The monomer–dimer gas on the honeycomb lattice with two types of bond

The infinite honeycomb lattice has sites A to F in each cell (r₁,r₂). With a bare letter meaning cell 0, the bonds of type 1 are the translates of A–B, A–F(0,−1), B–E(1,−1), C–D(−1,0), C–E and D–F; those of type 2 are the translates of A–C, B–D and E–F. Dimers cover bonds, no two sharing a site, with activity 3z on type 1 and z on type 2, where z = 1/4. Bound the pressure p = lim (ln Z)/N per site.

Bounds are rounded outwards (lower ones down, upper ones up). Gaps and percentages come from the printed numbers.

By Heilmann–Lieb the matching polynomial's roots are real, with squares x ≤ 4×6 = 24, as a path continues along bonds of total weight at most 6. So p is the mean of g(x) = ½ ln(1 + (1/4)x), whose derivatives alternate in sign. By Godsil, ⟨xᵏ⟩ counts closed walks of length 2k on the tree of self-avoiding paths, each outward step weighted by its activity over z.

From any site, the paths of 1, 2, … steps weigh 7, 30, 132, 576, 2520, and the closed walks of 2, 4, … steps 7, 7² + 2×3×4 + 6 = 79, 7³ + 2×7×30 + 2×3×4² + 6² + 132 = 1027, then 14335 and 208987.
With three rings of 6 bonds per cell, of total weight 783, the mean first departs from that on the tree of all non-reversing paths at k = 6: 3138319 − 12×783/6 = 3136753.

For k = 0, 1, …, the moments mₖ = ⟨xᵏ⟩ begin 1, 7, 79, 1027, 14335, 208987, 3136753, 48065227. The means of (24 − x)xᵏ begin 17, 89, 869, 10313, 135053, 1878935.

A Gauss, Radau or Lobatto rule replaces the spectrum by a few weighted nodes with the same moments up to order K, fixing none, one or both ends of x's range as nodes. The others are the roots of a polynomial that is orthogonal under the weight which vanishes at those ends. The rule integrates a Hermite interpolant of g, whose remainder has one sign, so rules with a node at 0 give lower bounds and the others upper bounds.
K = 1: Lobatto gives (17/24) g(0) + (7/24) g(24), so p ≥ 0.283.
   Gauss gives g(7), so p ≤ 0.506.
K = 2: Radau gives (30/79) g(0) + (49/79) g(79/7), so p ≥ 0.415.
   Radau gives (289/319) g(89/17) + (30/319) g(24) ≈ 0.379 + 0.092, so p ≤ 0.471.
K = 3: Lobatto gives (571/1738) g(0) + 0.6403 g(869/89) + (79/2534) g(24) ≈ 0 + 0.3956 + 0.0303, so p ≥ 0.425.
   Gauss, from the roots of 5x² − 79x + 158, gives 0.5811 g((79 − √3081)/10) + 0.4189 g((79 + √3081)/10) ≈ 0.134 + 0.309, so p ≤ 0.443.
K = 4: Radau, from the roots of 79x² − 1601x + 6478, gives (756/3239) g(0) + 0.467729 g(5.58584) + 0.298866 g(14.6800) ≈ 0 + 0.204396 + 0.230300, so p ≥ 0.4346.
   Radau, from the roots of 571x² − 8165x + 13558, gives 0.52577 g(1.9177) + 0.46391 g(12.382) + 0.01032 g(24) ≈ 0.10296 + 0.32703 + 0.01004, so p ≤ 0.4401.
K = 5: Lobatto, from the roots of 6779x² − 127405x + 458462, gives 0.2132 g(0) + 0.44045 g(4.8501) + 0.34297 g(13.944) + 0.003392 g(24) ≈ 0 + 0.17489 + 0.25739 + 0.00330, so p ≥ 0.4355.
   Gauss, from the roots of 7x³ − 173x² + 1066x − 984, gives 0.39423 g(1.116) + 0.383522 g(8.15616) + 0.22225 g(15.44) ≈ 0.0485 + 0.2132 + 0.1757, so p ≤ 0.4374.
K = 6: Radau, from the roots of 32x³ − 915x² + 7389x − 14678, gives 0.1619 g(0) + 0.33550 g(2.9577) + 0.322942 g(9.78170) + 0.179684 g(15.8543) ≈ 0 + 0.092859 + 0.199747 + 0.143938, so p ≥ 0.43654.
   Radau, from the roots of 28960x³ − 678937x² + 3884135x − 3197426, gives 0.370299 g(0.985988) + 0.37406 g(7.4723) + 0.254661 g(14.9857) + 0.0009811 g(24) ≈ 0.040795 + 0.197062 + 0.198303 + 0.000955, so p ≤ 0.43712.

Gaps are relative to the last row's midpoint, p ≈ 0.437, and some odd K are skipped.
K | p ≥ | p ≤ | gap/p
6 | 0.43654 | 0.43712 | 0.13%
7 | 0.43665 | 0.43687 | 0.050%
8 | 0.436775 | 0.436843 | 0.016%
10 | 0.4368005 | 0.4368093 | 0.0020%
12 | 0.4368034 | 0.4368047 | 0.00030%
13 | 0.43680368 | 0.43680412 | 0.00010%
These rules and 13 exact moments took 0.1 s. The Mayer series begins 7/8 − 79/64 + 1027/384 − 14335/2048 ≈ −4.684, with growing terms. At K = 8, knowing only x ≤ 48 gives p ≤ 0.436855, and having no ceiling p ≤ 0.436868, which multiply the gap by 1.2 and 1.4.

The covered share of the sites is ρ = ⟨zx/(1 + zx)⟩. Its derivatives in x alternate too, and the rules without the top node are Padé approximants. These are the first few.
ρ ≤ 7z/(1 + 7z) ≤ 0.6364
ρ ≥ 49z/(7 + 79z) ≥ 0.4579
ρ ≤ (35z + 158z²)/(5 + 79z + 158z²) ≤ 0.5380
ρ ≥ (553z + 4966z²)/(79 + 1601z + 6478z²) ≥ 0.5074
ρ ≤ (49z + 658z² + 984z³)/(7 + 173z + 1066z² + 984z³) ≤ 0.5199
K = 13 gives 0.5169297 ≤ ρ ≤ 0.5169351. The Bethe approximation, which ignores rings, gives p ≈ 0.43669, and that lies 0.026% of p below the lower bound.